Handy–Bessis bounds for the potential 0.25x³ − x² + 0.5x on x > 0

A particle is held in x > 0 by a hard wall, where ψ = 0. It has H = p² + V, with V = 0.25x³ − x² + 0.5x and ħ = 2m = 1. V has a local minimum of −1.10 at x ≈ 2.39; a local maximum of 0.0671 at x ≈ 0.279. Bound the lowest level, E₀.

Bounds, including derived ones, are rounded outwards (lower ones down, upper ones up). Unless stated otherwise, widths come from the printed numbers.

The lowest state has no node, so μₜ = ∫xᵗψ dx are the moments of a positive measure. For a test function h, (H − E)h = R with
  R = −h″ + (0.25x³ − x² + 0.5x − E)h.
At E = E₀, ∫Rψ dx = −σh(0), where σ = |ψ′| at x = 0. Taking h = xᵗ gives
  0.25μₜ₊₃ − μₜ₊₂ + 0.5μₜ₊₁ − Eμₜ − t(t − 1)μₜ₋₂ + σδₜ₀ = 0
With μ₀ = 1, in terms of E, μ₁, μ₂ and μ₃,
  σ = E − 0.5μ₁ + μ₂ − 0.25μ₃
  μ₄ = 4Eμ₁ − 2μ₂ + 4μ₃
  μ₅ = 8 + 16Eμ₁ − 8μ₂ + 4Eμ₂ + 14μ₃
  μ₆ = 32 + 24μ₁ + 56Eμ₁ − 28μ₂ + 16Eμ₂ + 48μ₃ + 4Eμ₃

Their Hankel matrix must be positive, also when weighted by x. For instance,
  μ₂μ₄ − μ₃² = 4Eμ₁μ₂ − 2μ₂² + 4μ₂μ₃ − μ₃² ≥ 0
  μ₃μ₅ − μ₄² = 8μ₃ − 16E²μ₁² + 16Eμ₁μ₂ − 16Eμ₁μ₃ − 4μ₂² + 8μ₂μ₃ + 4Eμ₂μ₃ − 2μ₃² ≥ 0
Where that fails, some h has R > 0 and is not negative at a wall, which the integral above forbids at E₀. At E = −0.84,
  h = x³ − 10x² + 25x + 3
  h″ = 6x − 20
  R = 0.25x⁶ − 3.5x⁵ + 16.75x⁴ − 28.41x³ + 1.1x² + 16.5x + 22.52
R is positive for x > 0, with minimum 0.26 at x ≈ 2.53. As h > 0 too, the local energy E + R/h exceeds E, and E₀ > −0.84 (Barta).
At E = 0.5,
  h = x⁵ − 16x⁴ + 85x³ − 150x² + 10x + 5
  h″ = 20x³ − 192x² + 510x − 300
  R = 0.25x⁸ − 5x⁷ + 37.75x⁶ − 131x⁵ + 203x⁴ − 146.25x³ + 267x² − 512.5x + 297.5
R is positive for x > 0, with minimum 5.0 at x ≈ 1.18. Here h(0) = 5, and h changes sign at x ≈ 0.238 and 3.83. Kept only where h < 0, so that hR < 0, the test function is a trial state of energy below E, so E₀ < 0.5.
The table has the best bounds found as more moments are used, each with an exactly checked h. Diagonalization guides the search for E. The interval's width is relative to the first excitation energy, E₁ − E₀ ≈ 1.89.

moments up to | matrix size | E₀ | width | seconds
x⁴ | 3 | ≥ −1.11 | — | 0.02
x⁶ | 4 | ≥ −0.79 | — | 0.02
x⁸ | 5 | [−0.48, 0.28] | 0.40 | 0.03
x¹⁰ | 6 | [−0.35, −0.07] | 0.15 | 0.03
x¹² | 7 | [−0.263, −0.188] | 0.040 | 0.04
x¹⁴ | 8 | [−0.238, −0.217] | 0.011 | 0.05
x¹⁶ | 9 | [−0.2303, −0.2255] | 0.0025 | 0.05
x²⁰ | 11 | [−0.22791, −0.22764] | 1.4×10⁻⁴ | 0.08
x²⁴ | 13 | [−0.227756, −0.2277403] | 8.3×10⁻⁶ | 0.1
x²⁸ | 15 | [−0.2277443, −0.22774352] | 4.1×10⁻⁷ | 0.2
x³² | 17 | [−0.22774369, −0.22774364] | 2.6×10⁻⁸ | 0.2

With moments up to x¹²: leaving out the matrix weighted by x changes the unrounded width by less than 3%. Any positive factor may multiply both the measure and the test function, which changes the recursion. With moments up to x¹², and factors scaled to the diagonalized state's size:

factor | E₀ | width
exp(−0.3x) | [−0.245, −0.16] | 0.045
exp(−0.7x) | [−0.262, −0.191] | 0.038
exp(−2x) | [−0.251, −0.13] | 0.064
exp(−0.06x²) | [−0.236, −0.195] | 0.022
exp(−0.14x²) | [−0.241, −0.221] | 0.011
exp(−0.4x²) | [−0.236, −0.2265] | 0.0050

With the factor exp(−0.4x²),
  R = −h″ + 1.6xh′ + (0.25x³ − 1.64x² + 0.5x + 0.8 − E)h
  0.25μₜ₊₃ − 1.64μₜ₊₂ + 0.5μₜ₊₁ + [0.8(2t + 1) − E]μₜ − t(t − 1)μₜ₋₂ + σδₜ₀ = 0
At E = −0.25,
  h = x⁷ + 40x⁶ − 100x⁵ + 220x⁴ + 130x³ − 30x² + 590x + 2
  h′ = 7x⁶ + 240x⁵ − 500x⁴ + 880x³ + 390x² − 60x + 590
  h″ = 42x⁵ + 1200x⁴ − 2000x³ + 2640x² + 780x − 60
  R = 0.25x¹⁰ + 8.36x⁹ − 90.1x⁸ + 251.25x⁷ + 47.7x⁶ − 1057.7x⁵ + 700.7x⁴ + 1778.4x³ − 2475.78x² + 784.5x + 62.1
R is positive for x > 0, with minimum 3.2 at x ≈ 1.98. Also h > 0, so E₀ > −0.25.
At E = −0.14,
  h = x⁷ − 10x⁶ + 30x⁵ − 50x⁴ + 27x³ − 15x² − 22x + 0.5
  h′ = 7x⁶ − 60x⁵ + 150x⁴ − 200x³ + 81x² − 30x − 22
  h″ = 42x⁵ − 300x⁴ + 600x³ − 600x² + 162x − 30
  R = 0.25x¹⁰ − 4.14x⁹ + 24.4x⁸ − 54.56x⁷ − 1.65x⁶ + 153.17x⁵ − 34.4x⁴ − 416.315x³ + 526.08x² − 217.63x + 30.47
R is positive for x > 0, with minimum 0.37 at x ≈ 1.38. Here h(0) = 0.5, and h changes sign at x ≈ 0.0224 and 6.47, so E₀ < −0.14.

moments up to | E₀ with this factor | width | seconds
x⁴ | ≥ −5.93 | — | 0.02
x⁶ | [−1.98, 1.50] | 1.8 | 0.03
x⁸ | [−0.36, 0.23] | 0.31 | 0.03
x¹⁰ | [−0.242, −0.16] | 0.043 | 0.04
x¹² | [−0.236, −0.2265] | 0.0050 | 0.04
x¹⁴ | [−0.2284, −0.22732] | 5.7×10⁻⁴ | 0.05
x¹⁶ | [−0.227760, −0.22763] | 6.9×10⁻⁵ | 0.06
x²⁰ | [−0.2277445, −0.2277429] | 8.5×10⁻⁷ | 0.09
x²⁴ | [−0.22774368, −0.22774365] | 1.6×10⁻⁸ | 0.1

E₀ is concave in the coefficient of x in V, with slope ⟨x⟩. The same method gives E₀ ≥ −0.4517683 at 0.4 and E₀ ≥ −0.0092804 at 0.6. The chords to E₀ ≤ −0.22774365 at 0.5 put ⟨x⟩ in [2.184, 2.241], and diagonalization gives 2.212.

Let E* be the lowest level for V = 0.25x³ − 0.5x² + 0.5x. With test functions exp(−0.4x²) h,
  R = −h″ + 1.6xh′ + (0.25x³ − 1.14x² + 0.5x + 0.8 − E)h
  0.25μₜ₊₃ − 1.14μₜ₊₂ + 0.5μₜ₊₁ + [0.8(2t + 1) − E]μₜ − t(t − 1)μₜ₋₂ + σδₜ₀ = 0
  σ = −0.8 + E − 0.5μ₁ + 1.14μ₂ − 0.25μ₃
  μ₄ = −9.6μ₁ + 4Eμ₁ − 2μ₂ + 4.56μ₃
  μ₅ = (5000 − 27360μ₁ + 11400Eμ₁ − 15700μ₂ + 2500Eμ₂ + 11746μ₃)/625
At E = 1.54,
  h = x³ − 0.3x² + 5.2x + 0.03
  h′ = 3x² − 0.6x + 5.2
  h″ = 6x − 0.6
  R = 0.25x⁶ − 1.215x⁵ + 2.142x⁴ − 2.0105x³ + 1.8278x² − 1.513x + 0.5778
R is positive for x > 0, with minimum 0.051 at x ≈ 0.858. Also h > 0, so E* > 1.54.
At E = 1.6,
  h = x⁵ − 4.4x⁴ − 1.4x³ − 4x² − 46x + 0.02
  h′ = 5x⁴ − 17.6x³ − 4.2x² − 8x − 46
  h″ = 20x³ − 52.8x² − 8.4x − 8
  R = 0.25x⁸ − 2.24x⁷ + 5.166x⁶ + 5.596x⁵ − 32.28x⁴ + 24.845x³ + 20.1772x² − 28.39x + 7.984
R is positive for x > 0, with minimum 0.014 at x ≈ 0.596. Here h(0) = 0.02, and h changes sign at x ≈ 4.35×10⁻⁴ and 5.16, so E* < 1.6.
Moments up to x²⁴ put E* in [1.58086861, 1.58086862], and E* − E₀ in [1.80861226, 1.80861230].